Stacking of close-packed layers, with J₁, J₂, J₃, J₄ and K

An infinite stack of close-packed layers has each layer in position A, B or C, unlike the one below. Let σᵢ = +1 if the step to layer i is A→B, B→C or C→A, and −1 otherwise. The energy is the sum over i of w = −J₁σᵢ₋₁σᵢ − J₂σᵢ₋₂σᵢ − J₃σᵢ₋₃σᵢ − J₄σᵢ₋₄σᵢ − Kσᵢ₋₃σᵢ₋₂σᵢ₋₁σᵢ. Bound the least energy per layer, E₀, over all sequences, for (J₁, J₂, J₃, J₄, K) = (2, 1, −2, −1, −1), (−1, −2, 1, 2, −2) and (−3, −1, −3, 2, −1).

Call a layer h if its two neighbours have the same position, and c otherwise. Then σ changes sign exactly at the h layers, so the letters fix every term. A sequence is a walk v → v′ on 8 states, the last three symbols, and w(x) is the cost of appending x. For any function u, u(v′) − u(v) telescopes, so E₀ ≥ min [w + u(v′) − u(v)] over all steps. Any cycle's mean cost is an upper bound, and the best u reaches the minimum mean cycle.

For (2, 1, −2, −1, −1), no step is cheaper than appending c to chc, so E₀ ≥ −2 − 1 − 2 − 1 − 1 = −7. Let fₖ(v) = min [w + fₖ₋₁(v′)], with f₀ = 0, be the least cost of k steps from v.

v | w(c) | w(h) | f₁ | f₂ | f₃ | f₄
ccc | 1 | −1 | −1 | −4 | −11 | −12
cch | −3 | 3 | −3 | −10 | −11 | −12
chc | −7 | 7 | −7 | −8 | −9 | −16
chh | 1 | −1 | −1 | −4 | −7 | −8
hcc | −1 | 1 | −1 | −2 | −9 | −12
hch | −1 | 1 | −1 | −8 | −9 | −10
hhc | −5 | 5 | −5 | −6 | −7 | −14
hhh | −1 | 1 | −1 | −6 | −7 | −8

Cutting the walk into free pieces of k steps gives E₀ ≥ min fₖ/k = −7, −5, −11/3, −4. Karp's algorithm finds the cycle (cch) = 6H, which gives E₀ ≤ −3, leaving gaps of 67%, 33%, 11%, 17%. Gaps are relative to the full range of the energy per layer, from the minimum to the maximum mean cycle, 6. Take u = min [fₖ + 3k] over k = 0 to 4. Then no excess Δ = w + u(v′) − u(v) + 3 is negative:

v | u | Δ(c) | Δ(h)
ccc | −2 | 4 | 0
cch | −4 | 0 | 10
chc | −4 | 0 | 12
chh | 0 | 2 | 2
hcc | 0 | 0 | 0
hch | −2 | 0 | 6
hhc | −2 | 0 | 8
hhh | 0 | 0 | 4

Δ vanishes along cch → chc → hcc → cch, which repeats (cch), the polytype 6H with layers ABCACB, so E₀ = (J₂ + 3J₃ + J₄ + K − J₁)/3 = −3. Other cycles, such as (ccch) = 8H, have no excess either. In all, 5 steps on 4 states lie on such cycles. The largest eigenvalue of their adjacency matrix is the root 1.2207 of x⁴ − x − 1, whose logarithm, 0.199, is the residual entropy per layer. Now vary J₂ alone. As E₀ is concave, certificates at the crossings and limits (not shown) prove the whole table.

a ground state | E₀ | range
(ch) = 4H | 2 + J₂ | J₂ ≤ −8
(cch) = 6H | (J₂ − 10)/3 | −8 ≤ J₂ ≤ 1
(ccch) = 8H | −3 | 1 ≤ J₂ ≤ 5
(c) = 3C | 2 − J₂ | J₂ ≥ 5

For (−1, −2, 1, 2, −2), no step is cheaper than appending c to chh, so E₀ ≥ 1 − 2 − 1 − 2 − 2 = −6.

v | w(c) | w(h) | f₁ | f₂ | f₃ | f₄
ccc | 2 | −2 | −2 | −6 | −12 | −12
cch | 4 | −4 | −4 | −10 | −10 | −16
chc | 4 | −4 | −4 | −4 | −10 | −12
chh | −6 | 6 | −6 | −6 | −12 | −16
hcc | 6 | −6 | −6 | −10 | −16 | −16
hch | 0 | 0 | 0 | −6 | −6 | −12
hhc | 0 | 0 | 0 | −6 | −10 | −16
hhh | −2 | 2 | −2 | −2 | −8 | −12

So E₀ ≥ min fₖ/k = −6, −5, −16/3, −4. Karp's algorithm finds the cycle (cchh) = 12R, which gives E₀ ≤ −4, leaving gaps of 29%, 14%, 19%, 0. Gaps are relative to the full range, 7. Take u = min [fₖ + 4k] over k = 0 to 4. Then no excess Δ = w + u(v′) − u(v) + 4 is negative:

v | u | Δ(c) | Δ(h)
ccc | 0 | 6 | 0
cch | −2 | 10 | 0
chc | 0 | 4 | 0
chh | −2 | 0 | 12
hcc | −4 | 14 | 0
hch | 0 | 4 | 2
hhc | 0 | 0 | 4
hhh | 0 | 2 | 6

Δ vanishes along chh → hhc → hcc → cch → chh, which repeats (cchh), the polytype 12R with layers ABCACABCBCAB, so E₀ = K − J₄ = −4. No other cycle ties. A cheapest fault, …(cchh) chh (cchh)…, pays 4 on hhc → hch and 2 on hch → chh, or 6 in all. Now vary J₄ alone.

a ground state | E₀ | range
(chhh) = 8H | J₄ − 1 | J₄ ≤ −5/2
(chh) = 9R | (J₄ − 8)/3 | −5/2 ≤ J₄ ≤ 1/2
(cchh) = 12R | −2 − J₄ | J₄ ≥ 1/2

For (−3, −1, −3, 2, −1), no step is cheaper than appending h to hcc, so E₀ ≥ −3 − 1 − 3 − 2 − 1 = −10.

v | w(c) | w(h) | f₁ | f₂ | f₃ | f₄
ccc | 6 | −6 | −6 | −8 | −10 | −16
cch | 2 | −2 | −2 | −4 | −10 | −16
chc | 2 | −2 | −2 | −8 | −10 | −12
chh | 2 | −2 | −2 | −8 | −14 | −20
hcc | 10 | −10 | −10 | −12 | −14 | −20
hch | −2 | 2 | −2 | −4 | −10 | −12
hhc | −2 | 2 | −2 | −12 | −14 | −16
hhh | 6 | −6 | −6 | −12 | −18 | −24

So E₀ ≥ min fₖ/k = −10, −6, −6, −6. Karp's algorithm finds the cycle (h) = 2H, which gives E₀ ≤ −6, leaving gaps of 33%, 0, 0, 0. Gaps are relative to the full range, 12. Take u = min [fₖ + 6k] over k = 0 to 4. Then no excess Δ = w + u(v′) − u(v) + 6 is negative:

v | u | Δ(c) | Δ(h)
ccc | 0 | 12 | 0
cch | 0 | 8 | 4
chc | 0 | 4 | 4
chh | 0 | 8 | 4
hcc | −4 | 20 | 0
hch | 0 | 4 | 8
hhc | 0 | 0 | 8
hhh | 0 | 12 | 0

Δ vanishes along hhh → hhh, which repeats (h), the polytype 2H with layers AB, so E₀ = J₁ − J₂ + J₃ − J₄ − K = −6. No other cycle ties. A cheapest fault, …(h) cchhh (h)…, pays 12 on hhh → hhc, 4 on cch → chh and 4 on chh → hhh, or 20 in all. Now vary J₃ alone.

a ground state | E₀ | range
(h) = 2H | J₃ − 3 | J₃ ≤ 0
(cchh) = 12R | −3 | 0 ≤ J₃ ≤ 2
(chh) = 9R | −1 − J₃ | J₃ ≥ 2